Ground-state bootstrap of a soft mode with two components

On the whole of ℝ², with ħ = 1, H = ½(p_x² + p_y²) + V and
  V = 0.25(x² + y²) + (x² + y²)² + x²y² − x².
Bound the ground energy E₀ on both sides.

Bounds, including derived ones, are rounded outwards (lower ones down, upper ones up). Widths and growth factors come from the printed numbers, and keep two significant digits.

Expanded, V = x⁴ + 3x²y² + y⁴ − 0.75x² + 0.25y². The ground state is invariant under y → −y and x → −x. The partial derivatives of V are
  V_x = 4x³ + 6xy² − 1.5x
  V_y = 6x²y + 4y³ + 0.5y
Stationarity, ⟨[H, O]⟩ = 0, gives
  O = xp_x: ⟨p_x²⟩ = 4⟨x⁴⟩ + 6⟨x²y²⟩ − 1.5⟨x²⟩
  O = yp_y: ⟨p_y²⟩ = 6⟨x²y²⟩ + 4⟨y⁴⟩ + 0.5⟨y²⟩
So E₀ = ⟨ε⟩, with ε = 3x⁴ + 9x²y² + 3y⁴ − 1.5x² + 0.5y².

Every state has ⟨O†O⟩ ≥ 0, and the ground state also has ⟨O†[H, O]⟩ ≥ 0, as O cannot lower its energy. For O = ∂_x + W, with a polynomial W, these are ⟨P⟩ ≥ 0 and ⟨N⟩ ≥ 0, where
  P = xV_x + W² − W_x, N = ½V_xx − 2WV_x + 0.5|∇W|², and likewise in the other variables.

From below:
  O = ∂_x + 1.2x: P₁ = 4x⁴ + 6x²y² − 0.06x² − 1.2
  O = ∂_y + 1.8y: P₂ = 6x²y² + 4y⁴ + 3.74y² − 1.8
  ε − 0.5P₁ − 0.5P₂ = x⁴ + 3x²y² + y⁴ − 1.47x² − 1.37y² + 1.5
This equals 0.94 + 1.1x²y² + vᵀGv, where the positive pivots of G's Gaussian elimination show that it is a sum of squares:
  v = (y², x², 1), G = [1, 0.95, −0.685; 0.95, 1, −0.735; −0.685, −0.735, 0.56], pivots ≈ 1.0, 0.098, 0.018
Hence E₀ ≥ 0.94.

From above:
  O = ∂_x + 2.8x: N₃ = −22.4x⁴ − 33.6x²y² + 14.4x² + 3y² + 3.17
  O = ∂_y + 2.9y: N₄ = −34.8x²y² − 23.2y⁴ + 3x² + 3.1y² + 4.455
  −ε − 0.17N₃ − 0.17N₄ = 0.808x⁴ + 2.628x²y² + 0.944y⁴ − 1.458x² − 1.537y² − 1.29625
This equals −1.97 + 0.9x²y² + vᵀGv:
  v = (y², x², 1), G = [0.944, 0.864, −0.7685; 0.864, 0.808, −0.729; −0.7685, −0.729, 0.67375], pivots ≈ 0.94, 0.017, 0.010
Hence E₀ ≤ 1.97.

Give weight 1 to x and y and weight 2 to each momentum. Both conditions, for all O up to a total weight, and stationarity, for products of two such O, form a semidefinite program in the moments. Its least and greatest ⟨H⟩ bound E₀, and its duals are checked exactly. The width between the bounds is relative to the zero-point energy, E₀ − min V ≈ 1.53.

constraints | free moments | lower | upper | width | seconds
⟨V⟩ with position moments only | 5 | −0.1407 | none | — | 0.01
weight 2, without ⟨O†[H, O]⟩ ≥ 0 | 5 | 0.98 | none | — | 0.02
weight 2 (8 operators) | 5 | 0.98 | 1.94 | 0.63 | 0.03
weight 3 (16 operators) | 10 | 1.3878 | 1.451 | 0.041 | 0.04
weight 4 (30 operators) | 16 | 1.392324 | 1.39331 | 6.4×10⁻⁴ | 0.08
weight 5 (50 operators) | 25 | 1.39235040 | 1.3923521 | 1.1×10⁻⁶ | 0.2
weight 6 (80 operators) | 35 | 1.39235045 | 1.39235047 | 1.3×10⁻⁸ | 0.5

Trial states give E₀ ≤ 1.405 (Hartree product) and E₀ ≤ 1.39235046 (44 oscillator states a variable). The bootstrap's upper bound passes the first at weight 4.

With constraints left out at weight 4, each bound's distance from the opposite end of the best interval, [1.39235045, 1.39235046], grows by the factor in brackets:

restriction | lower | upper
momenta appear in no product | 1.380 (×470) | 1.90 (×530)
no product of two momenta | 1.39214 (×8.0) | 1.3935 (×1.2)
⟨O†O⟩ only without momenta | 1.16 (×8800) | 1.491 (×100)
no O of weight 4 acts on x | 1.3892 (×120) | 1.444 (×54)
no O of weight 4 acts on y | 1.3906 (×66) | 1.431 (×40)

The same constraints bound other means. The further columns are uncertified.

mean of | certified at weight 4 | a loose optimum at weight 2, without ⟨O†[H, O]⟩ ≥ 0 | Hartree product state
x² | [0.2958, 0.2970] | 0.4335 | 0.29
y² | [0.23211, 0.23265] | 0.27 | 0.23
x²y² | [0.06096, 0.06143] | 0 within 10⁻⁴ | 0.067
x⁴ | [0.23703, 0.23782] | 0.3067 | 0.23
p_x² | [0.8719, 0.8731] | 0.58 | 0.88

The loose optimum has ⟨x⁴⟩/⟨x²⟩² = 1.63, while the true ratio is in [2.687, 2.719]. The covariance of x² and y² is in [−0.00814, −0.00722], so they are anticorrelated. The variance of y is at least 0.232, so the dipole sum rule makes its polarizability at least 4 × 0.232² ≥ 0.215.